Moment bounds for ions of spin 1/2 and 1 joined by two ligands at 90°

The cluster has seven orbitals and 11 electrons, with model parameters in eV:
- ion A: orbital d₁ at ε = 0; U = 4
- ligands L and M: orbitals x and y at ε = −8; U = 4, J = 0.8
- ion B: orbitals d₁ and d₂ at ε = −2.8; U = 4, J = 0.6
Each atom has Σ εᵢnᵢ + U Σ nᵢ↑nᵢ↓, plus Kanamori's (U − 5J/2)nᵢnⱼ − 2J Sᵢ·Sⱼ + J(c†ᵢ↑c†ᵢ↓cⱼ↓cⱼ↑ + h.c.) for each pair of its orbitals. The hopping −t Σσ (c†ᵢσ cⱼσ + h.c.) has t = 0.71 for A(d₁)–L(x), A(d₁)–L(y), B(d₁)–L(y), A(d₁)–M(x), A(d₁)–M(y) and B(d₁)–M(y); t = −0.71 for B(d₁)–L(x) and B(d₁)–M(x); t = 0.1 for A(d₁)–B(d₁).

E(S) is this finite model's lowest energy with total spin S, measured from −35.4 eV, the rounded minimum without hopping. Do high-degree operators on single atoms or bilinears between atoms give the better lower bound?

Bounds are rounded outwards (lower ones down, upper ones up). Gaps and percentages come from the printed numbers, and those marked ≤ are rounded up.

Writing n(s) for n electrons with spin s, the interacting atoms have these lowest energies at and near their fillings:
- A: 0(0) at 0; 1(1/2) at 0; 2(0) at 4
- L and M: 2(0) at −12.8; 2(1) at −14.4; 3(1/2) at −16; 4(0) at −16
- B: 1(1/2) at −2.8; 2(0) at −2.2; 2(1) at −3.4; 3(1/2) at 0.6

Without hopping, a lowest state has 1(1/2) on A, 4(0) on L, 4(0) on M and 2(1) on B, at −16 − 16 − 3.4. With it, numerical eigenvectors give E(1/2) ≤ −0.90399 and E(3/2) ≤ −0.90025. For certified lower bounds we minimize ⟨H⟩ over symmetric moments that make ⟨X†Y⟩ positive semidefinite for X and Y in one list for the whole cluster, in a state annihilated by Σnᵢ − 11, by the total Sᶻ − S and S⁺, and by operators that lead to an impossible sector. The list always has 1, c, c† and the bilinears within each atom.

One route adds the bilinears between atoms, which gives the D, Q and G conditions. The other makes each interacting atom's density matrix positive, and adds the spin-½ parts of its cubic operators c†cc and quintic ones c†c†ccc, with adjoints, in which just one orbital, a hopping one, appears an odd number of times. For example, with L's orbitals numbered in order, the commutator of c₁↑ with that atom's energy is −8c₁↑ + 4n₁↓c₁↑ + 1.6n₂↑c₁↑ + 2.4n₂↓c₁↑ − 0.8S⁻₂c₁↓ + 0.8c†₁↓c₂↓c₂↑. Spin dressing adds Sᶻc↑ + S⁻c↓, with an ion's spin and another atom's hopping electron.

constraints | moments for each S | seconds | E(1/2) ≥ | E(3/2) ≥ | gap/|E(1/2)|
atomic density matrices | 179, 179 | 0.3 | −1.149 | −0.9061 | 27%
those + cubic | 433, 433 | 1.2 | −0.9715 | −0.90035 | 7.5%
those + cubic + quintic | 937, 937 | 6.0 | −0.9665 | −0.90032 | 6.9%
DQG | 595, 595 | 2.5 | −0.90401 | −0.90026 | ≤0.01%
DQG + atomic density matrices | 607, 607 | 5.4 | −0.90401 | −0.90026 | ≤0.01%
both routes | 1271, 1271 | 25 | −0.90400 | −0.90026 | ≤0.01%
both + spin dressing | 1621, 1621 | 58 | −0.90400 | −0.90026 | ≤0.01%

For the doublet, which hopping takes down to −0.904 eV, DQG ends within 0.02 meV, while the atomic route leaves 62.51 meV. The trial states put the quartet 3.74 meV above the doublet, and the table proves at least 3.73 meV. These are some uncertified optimal moments for S = 1/2, each rounded on its own, where a hop is Σσ (c†c + h.c.).

mean of | first row | with cubic | DQG | last row | trial state, symmetrized
electrons in A(d₁) | 1.000 | 1.037 | 1.089 | 1.089 | 1.089
electrons in L(x) | 1.895 | 1.941 | 1.951 | 1.951 | 1.951
electrons in L(y) | 1.981 | 1.950 | 1.960 | 1.960 | 1.960
electrons in B(d₁) | 1.000 | 1.052 | 1.090 | 1.090 | 1.090
electrons in B(d₂) | 1.248 | 1.130 | 1.000 | 1.000 | 1.000
spin squared on A | 0.750 | 0.721 | 0.682 | 0.682 | 0.682
spin squared on B | 1.687 | 1.767 | 1.886 | 1.886 | 1.886
hop A(d₁)–L(x) | 0.600 | 0.357 | 0.310 | 0.310 | 0.310
hop A(d₁)–L(y) | 0.107 | 0.300 | 0.260 | 0.260 | 0.260
hop A(d₁)–B(d₁) | 1.418 | 0.189 | 0.145 | 0.145 | 0.145
hop L(x)–B(d₁) | −0.598 | −0.346 | −0.310 | −0.310 | −0.310
spin product of A and B | −0.775 | −0.801 | −0.868 | −0.868 | −0.868

Scaling every hopping changes the comparison as follows.

S | factor | E(S) ≤ | with cubic | gap | DQG | gap
1/2 | 0.25 | −0.062902 | −0.06348 | 0.92% | −0.062904 | ≤0.01%
1/2 | 0.5 | −0.24549 | −0.2514 | 2.4% | −0.24550 | ≤0.01%
1/2 | 2 | −3.20189 | −3.459 | 8.0% | −3.20231 | 0.013%
1/2 | 4 | −10.77112 | −10.875 | 0.96% | −10.77130 | ≤0.01%
3/2 | 0.25 | −0.062486 | −0.062487 | ≤0.01% | −0.062487 | ≤0.01%
3/2 | 0.5 | −0.24405 | −0.24406 | ≤0.01% | −0.24406 | ≤0.01%
3/2 | 2 | −2.91767 | −2.91825 | ≤0.02% | −2.91768 | ≤0.01%
3/2 | 4 | −7.96810 | −7.9695 | 0.018% | −7.96811 | ≤0.01%